The one-dimensional soft-Coulomb model of H₅²⁺

Three electrons on a continuous line repel by w(r) = 1/√(r² + 1), in atomic units. Fixed nuclei of charges 1, 1, 1, 1 and 1 at x = −4.25, −2.75, 0.25, 2.75 and 4.25 attract each with v(x) = −1/√((x + 4.25)² + 1) − 1/√((x + 2.75)² + 1) − 1/√((x − 0.25)² + 1) − 1/√((x − 2.75)² + 1) − 1/√((x − 4.25)² + 1). E is the lowest doublet, and E′ the lowest quartet. Nuclear repulsion is not included.

Bounds, including those on v and orbital energies, are rounded outwards (lower ones down, upper ones up). Gaps come from the printed numbers.

Cutting the line at ±11 with Neumann conditions can only lower E, and v ≥ −0.498 outside. With one, two or three electrons out there, their repulsion dropped and the rest bounded as below, the energy is at least −3.783 − 0.498 = −4.281, −2.039 − 2 × 0.498 = −3.035 or −3 × 0.498 = −1.494. So a lower bound for |x| < 11 holds on the whole line, up to −4.281.

At the nuclei, v(−4.25) = −1 − 1/√3.25 − 1/√21.25 − 1/√50 − 1/√73.25 = −2.030, v(−2.75) = −1/√3.25 − 1 − 1/√10 − 1/√31.25 − 1/√50 = −2.191, v(0.25) = −1/√21.25 − 1/√10 − 1 − 1/√7.25 − 1/√17 = −2.147, v(2.75) = −1/√50 − 1/√31.25 − 1/√7.25 − 1 − 1/√3.25 = −2.246 and v(4.25) = −1/√73.25 − 1/√50 − 1/√17 − 1/√3.25 − 1 = −2.055. Inside the cuts, orbitals 1 to 5 have energies of at least −2.039, −1.944, −1.749, −1.445, −1.220. Dropping w gives E ≥ −2 × 2.039 − 1.944 = −6.022.

A preliminary trial state gives E ≤ −5.05. Bazley's inequality w ≥ P[P(w + c)⁻¹P]⁻¹P − c holds for any projection P and shift c > 0. If P keeps the orbital products with energy under the cutoff −5.05 + 3c, all others stay at or above −5.05, and a finite matrix gives the bound. Projected singly, the pairs in the orbitals (1,1,2), even or odd under exchange, would trade means for harmonic means:
pair | number | ⟨w⟩ | 1/⟨1/(w + 0.1)⟩ − 0.1
(1,1) even | 1 | 0.543 | 0.428
(1,2) odd | 1.5 | 0.337 − 0.111 ≈ 0.226 | 0.203
(1,2) even | 0.5 | 0.337 + 0.111 ≈ 0.448 | 0.325
First order is about −6.022 + 0.543 + 1.5 × 0.226 + 0.5 × 0.448 ≈ −4.916. The cutoff −4.75 keeps 32 doublets and gives −5.056. The best trial state's main configurations in the first eight orbitals have these uncertified weights.
orbitals | energy | in that matrix's lowest state | in the best trial state
(1,1,2) | −2 × 2.039 − 1.944 = −6.022 | 0.7882 | 0.7741
(1,1,3) | −2 × 2.039 − 1.749 = −5.827 | 0.0530 | 0.0524
(2,3,3) | −1.944 − 2 × 1.749 = −5.442 | 0.0432 | 0.0475
(1,2,3) | −2.039 − 1.944 − 1.749 = −5.732 | 0.0374 | 0.0385
(1,1,4) | −2 × 2.039 − 1.445 = −5.523 | 0.0276 | 0.0285
(2,2,3) | −2 × 1.944 − 1.749 = −5.637 | 0.0136 | 0.0143
(1,2,5) | −2.039 − 1.944 − 1.220 = −5.203 | 0.0125 | 0.0141
all others | – | 0.0245 | 0.0306

Rayleigh–Ritz with walls at ±11 gives upper bounds, and gaps are relative to w's effect, 0.970.
c | cutoff | Neumann states | lower | upper | gap | time
0.1 | −4.75 | 32 | −5.0560 | −5.0485 | 0.77% | 40 ms
0.3 | −4.15 | 89 | −5.0534 | −5.0513 | 0.22% | 40 ms
0.7 | −2.95 | 325 | −5.05234 | −5.05184 | 0.052% | 80 ms
1.5 | −0.55 | 1311 | −5.052039 | −5.051967 | 0.0074% | 1.1 s
So −5.052039 ≤ E ≤ −5.051967. Removing electrons in turn (the least spin is lowest, by Lieb–Mattis) leaves H₅³⁺ in [−3.78216, −3.78215], costing 1.269807 to 1.269889, then H₅⁴⁺ in [−2.03863, −2.03862], costing 1.74352 to 1.74354.

The same method encloses the other state.
state | bound without w (inside the cuts) | main orbitals and weight | lower | upper | minus E
lowest quartet | −5.732 | (1,2,3), 93% | −4.945744 | −4.945717 | [0.106223, 0.106322]

Moving the five nuclei gives:
spacings | nuclear repulsion | that plus E | E′ − E
0.5, 2, 1.5, 0.5 | 4.5861 | [−1.80099, −1.80021] | [0.46494, 0.46605]
1, 2.5, 2, 1 | 3.5505 | [−2.08310, −2.08265] | [0.22667, 0.22728]
1.5, 3, 2.5, 1.5 | 2.8350543 | [−2.216985, −2.216912] | [0.106223, 0.106322]
2, 3.5, 3, 2 | 2.3409 | [−2.25249, −2.25226] | [0.04783, 0.04818]
3, 4.5, 4, 3 | 1.7244 | [−2.20005, −2.19996] | [0.00925, 0.00940]
So along this path the total has a local minimum between (1.5, 3, 2.5, 1.5) and (3, 4.5, 4, 3).